Two qubits with ZZ coupling, and one mode with transverse coupling

With Pauli matrices X, Y, Z and an untruncated oscillator a, in units of a's quantum,
H = 1.5Z₁ + 3Z₂ + Z₁Z₂ + a†a + 0.5X₁(a + a†).
Bound the ground energy E from below, by sums of squares and by constraints on the ground state's moments.

Bounds are rounded outwards (lower ones down, upper ones up). Gaps and percentages come from the printed numbers, unless stated otherwise.

H is real and commutes with Z₂ and Z₁(−1)^(a†a). A Ritz state with up to 6 quanta gives E ≤ −3.63329422, which is S ≈ 0.133 below the uncoupled level at −3.500. Dropping the square A†A with A = 0.5X₁ + a leaves −0.25 + 1.5Z₁ + 3Z₂ + Z₁Z₂, so E ≥ −3.7500, a gap of 0.88 S.

Any other squares A†A may be dropped too, if what remains acts on the qubits alone. Letting A combine a, a† and qubit operators of the same symmetry gives −3.6423, closing 92% of that gap. Further terms in A, the best pair first, with the runners-up in brackets:
Z₁a and Z₁a†: −3.63388, 99% closed (in their place, the pair with Z₁Z₂a would reach about −3.63388 and that with Z₂a −3.64224).

Rounded, such a certificate is H = R + Σ Qᵢⱼvᵢ†vⱼ, with Q positive semidefinite and given by its lower triangle:
v = (X₁, iY₁, X₁Z₂, iY₁Z₂, a, a†, Z₁a, Z₁a†),
Q = [0.572; −0.265, 0.572; 0.35, −0.093, 0.432; −0.093, 0.35, −0.187, 0.432; 0.216, −0.034, 0.023, 0.023, 0.484; 0.034, −0.034, −0.023, 0.023, 0, 0.016; −0.034, 0.216, 0.023, 0.023, 0.015, 0, 0.484; −0.034, 0.034, 0.023, −0.023, 0, −0.015, 0, 0.016].
Expanding reproduces H's terms with oscillators, here up to adjoints:
X₁a: 0.216 + 0.034 + 0.216 + 0.034 = 0.5
a†a: 0.484 + 0.016 + 0.484 + 0.016 = 1
iY₁a: 0.034 − 0.034 + 0.034 − 0.034 = 0
X₁Z₂a: 0.023 − 0.023 + 0.023 − 0.023 = 0
iY₁Z₂a: −0.023 + 0.023 − 0.023 + 0.023 = 0
Z₁a†a: 2·0.015 − 2·0.015 = 0
What remains is R = −2.04 + 0.626Z₁ + 1.6Z₂ + 0.628Z₁Z₂, whose lowest eigenvalue gives E ≥ −3.642. This short version closes 93% of the first gap.

Allowing every A that is linear in the oscillator is the same as minimizing ⟨H⟩ over moments of degree 2 with all ⟨A†A⟩ ≥ 0, and gives −3.63388. An eigenstate also has ⟨[H, O]⟩ = 0, which that optimum violates. Of the most violated cases, these four gain most, with shares from unrounded bounds:
[H, X₁a] = −0.5 − X₁a + 3iY₁a + 2iY₁Z₂a has the mean 0.0043. Imposed alone, it closes 2.0% of what is left.
[H, X₁Z₂a] = −0.5Z₂ + 2iY₁a − X₁Z₂a + 3iY₁Z₂a has the mean −0.0043. Imposed alone, it closes 2.0% of what is left.
[H, iY₁a] = −0.5Z₁ + 3X₁a − iY₁a + 2X₁Z₂a − Z₁a² − Z₁a†a has the mean 0.0043. Imposed alone, it closes under 1% of what is left.
[H, iY₁Z₂a] = −0.5Z₁Z₂ + 2X₁a + 3X₁Z₂a − iY₁Z₂a − Z₁Z₂a² − Z₁Z₂a†a has the mean −0.0043. Imposed alone, it closes under 1% of what is left.
A ground state has ⟨O†[H, O]⟩ ≥ 0 as well, since O cannot lower its energy. One case limits the fourth moment:
O = a²: ⟨X₁a†²a + 2a†²a²⟩ ≤ 0.

In the table O runs over the products whose commutator fits the degree, and ⟨Oᵢ†[H, Oⱼ]⟩ is a positive matrix.
constraints | moments | lower bound | gap/S | time
degree 2: squares | 15 | −3.63388 | 0.0044 | 8 ms
and [H, O] | 15 | −3.63371 | 0.0031 | 8 ms
and O†[H, O] | 15 | −3.63371 | 0.0031 | 20 ms
degree 4: squares alone | 35 | −3.63387 | 0.0043 | 20 ms
and O†[H, O] for O = a² | 35 | −3.6332960 | 1.3e-5 | 20 ms
and [H, O] | 35 | −3.6332955 | 9.6e-6 | 20 ms
and O†[H, O] | 35 | −3.63329425* | 2.3e-7 | 40 ms
*Proved, but the solver was too inaccurate to tell whether these constraints give more.
Squares of degree 4 alone gain nothing beyond numerical accuracy, as their quartic terms cannot cancel. The solver's residuals are bounded with the ground state's ‖aᵏψ‖ ≤ 0.5ᵏ, which follows from taking those powers for O. Maximizing ⟨H⟩ under the last row's constraints gives E ≤ −3.6332942 with no trial state.

With ⟨H⟩ held below the Ritz bound, the sixth row encloses these moments of the equal mixture of ground states:
moment | first row's optimum (uncertified) | proved
⟨Z₁⟩ | −0.866 | [−0.8677, −0.8676]
⟨Z₂⟩ | −1.000 | [−1.0000, −0.9999]
⟨Z₁Z₂⟩ | 0.866 | [0.8676, 0.8677]
⟨X₁a⟩ | −0.288 | [−0.2842, −0.2841]
⟨a²⟩ | 0.144 | [0.1420, 0.1421]
⟨a†a⟩ | 0.087 | [0.0846, 0.0847]